The fourth electron miniband of an InAs/InP superlattice with ten layers in 36.5 nm

At zero in-plane momentum, an electron's envelope u(z) has H = −(d/dz) p (d/dz) + V, with p = (38.1/m) meV nm² for a relative mass m. These model layers repeat without end:

layer | material | d (nm) | V (meV) | m
1 | InP | 3 | 600 | 0.08
2 | InAs | 4 | 0 | 0.023
3 | InP | 3 | 600 | 0.08
4 | InAs | 4 | 0 | 0.023
5 | InP | 2 | 600 | 0.08
6 | InAs | 5 | 0 | 0.023
7 | InP | 2.5 | 600 | 0.08
8 | InAs | 6 | 0 | 0.023
9 | InP | 2 | 600 | 0.08
10 | InAs | 5 | 0 | 0.023

Enclose miniband 4 for all Bloch vectors, in meV.

All bounds are rounded outwards (lower ones down, upper ones up). Widths, gaps and percentages come from the printed bounds.

A free (Neumann) cut lets u jump, so it can only lower the levels. A hard (Dirichlet) one forces u = 0, and can only raise them. Neither leaves any dependence on the Bloch vector. Cutting all ten interfaces leaves boxes with levels V + p(jπ/d)², from j = 0 if free and j = 1 if hard. Here p ≈ 476.3, 1656.5, 476.3, 1656.5, 476.3, 1656.5, 476.3, 1656.5, 476.3, 1656.5 and pπ²/d² ≈ 522.3, 1022, 522.3, 1022, 1175, 654.0, 752.1, 454.1, 1175, 654.0. Rounded outwards, the free levels start 0, 0, 0, 0, 0 and the hard ones 455, 654, 654, 1022, 1022.

Cutting through the middles of layers 1, 3, 5, 7 and 9 leaves five wells.

between layers | lowest free levels ≥ | lowest hard levels ≤
1 and 3 | 172.20 | 204.92, 1063.95
3 and 5 | 161.60, 757.78 | 220.28
5 and 7 | 127.16, 627.91 | 176.59, 883.62
7 and 9 | 105.23, 512.80 | 142.29, 683.52
9 and 1 | 130.19, 626.39 | 172.20, 859.32

Sorted, these put miniband 4 in [161.60, 204.92] and miniband 5 above 172.20, which doesn't separate them.

Each level is certified by a count. A layer's solution with end values u and w gives ⟨H − E⟩ = a(u² + w²) − 2buw, where q = √(|E − V|/p), a = pq cot qd and b = pq/sin qd (hyperbolic if E < V). Adding these forms gives an exact Schur complement, a cyclic matrix in which neighbouring interfaces couple by −b (the last by +b if u is antiperiodic). So the levels below E number Σ ⌊qd/π⌋, over layers with E > V, plus that matrix's negative pivots (Wittrick–Williams).

By Floquet theory the bottom of miniband 4 is the fourth antiperiodic level. At E = 184.17, with p and q unrounded in the later columns:

layer | E − V | q | qd | a | b
1 | −415.83 | 0.9344 | 2.803 | 448.298 | 54.146
2 | 184.17 | 0.3334 | 1.334 | 133.446 | 568.234
3 | −415.83 | 0.9344 | 2.803 | 448.298 | 54.146
4 | 184.17 | 0.3334 | 1.334 | 133.446 | 568.234
5 | −415.83 | 0.9344 | 1.869 | 466.724 | 140.685
6 | 184.17 | 0.3334 | 1.667 | −53.399 | 554.917
7 | −415.83 | 0.9344 | 2.336 | 453.419 | 86.887
8 | 184.17 | 0.3334 | 2.001 | −253.190 | 607.607
9 | −415.83 | 0.9344 | 1.869 | 466.724 | 140.685
10 | 184.17 | 0.3334 | 1.667 | −53.399 | 554.917

From the interface before layer 1, the diagonal is 394.899, 581.744, 581.744, 581.744, 600.170, 413.325, 400.020, 200.229, 213.534, 413.325 and the corner entry 554.917. These rounded entries have pivots 395, 574, 19.5, 432, −148, 547, −163, 247, −1284, 2.1, of the same signs as the exact ones, so the count is 0 + 3 = 3 and the bottom is above 184.17.

The top of miniband 4 is the fourth periodic level. At E = 184.75:

layer | E − V | q | qd | a | b
1 | −415.25 | 0.9338 | 2.801 | 447.9979 | 54.2152
2 | 184.75 | 0.3340 | 1.336 | 132.4277 | 568.8405
3 | −415.25 | 0.9338 | 2.801 | 447.9979 | 54.2152
4 | 184.75 | 0.3340 | 1.336 | 132.4277 | 568.8405
5 | −415.25 | 0.9338 | 1.868 | 466.4564 | 140.7790
6 | 184.75 | 0.3340 | 1.670 | −54.9479 | 555.9331
7 | −415.25 | 0.9338 | 2.334 | 453.1300 | 86.9711
8 | 184.75 | 0.3340 | 2.004 | −255.6988 | 609.4459
9 | −415.25 | 0.9338 | 1.868 | 466.4564 | 140.7790
10 | 184.75 | 0.3340 | 1.670 | −54.9479 | 555.9331

From the interface before layer 1, the diagonal is 393.0500, 580.4256, 580.4256, 580.4256, 598.8841, 411.5085, 398.1821, 197.4312, 210.7576, 411.5085 and the corner entry −555.9331. These rounded entries have pivots 393, 573, 15.7, 393, −225, 500, −220, 232, −1392, −0.99, of the same signs as the exact ones, so the count is 0 + 4 = 4 and the top is below 184.75.

Bisecting on the same count gives the levels for each choice of cut:

cut at | bottom ≥ | top ≤ | excess over the last row's width | time
every interface | 0 | 1022 | 1.8×10⁵% | –
every barrier | 161.60 | 204.92 | 7527% | 0.7 s
middle of layer 1 only | 177.1 | 188.3 | 1872% | 0.1 s on average
middle of layer 2 only | 180.7 | 196.1 | 2611% | –
middle of layer 3 only | 181.3 | 197.2 | 2699% | –
middle of layer 4 only | 177.4 | 189.0 | 1942% | –
middle of layer 5 only | 166.4 | 186.2 | 3386% | –
middle of layer 6 only | 158.5 | 196.6 | 6608% | –
middle of layer 7 only | 183.66 | 185.26 | 182% | –
middle of layer 8 only | 159.1 | 201.2 | 7312% | –
middle of layer 9 only | 183.93 | 185.30 | 141% | –
middle of layer 10 only | 161.1 | 201.0 | 6925% | –
no cut | 184.177 | 184.745 | – | 0.1 s

The free cut in layer 5 loses about 18 at the bottom. Adding γu² just after it and subtracting γu² just before it changes nothing in the uncut crystal, but makes the bound 182.299 at γ = −670, 184.165 at γ = −1300 and 174.822 at γ = −2700 meV nm. These γ are chosen from the uncut crystal's edge state, as about half, once and twice its p(du/dz)/u ≈ −1333 there.

With no cut, the bottom is also at most 184.178 and the top at least 184.744, so the width lies in [0.566, 0.568]. Miniband 3 ends in [155.577, 155.578], so the gap below lies in [28.599, 28.601]. Miniband 5 starts in [201.169, 201.170], so the gap above lies in [16.424, 16.426].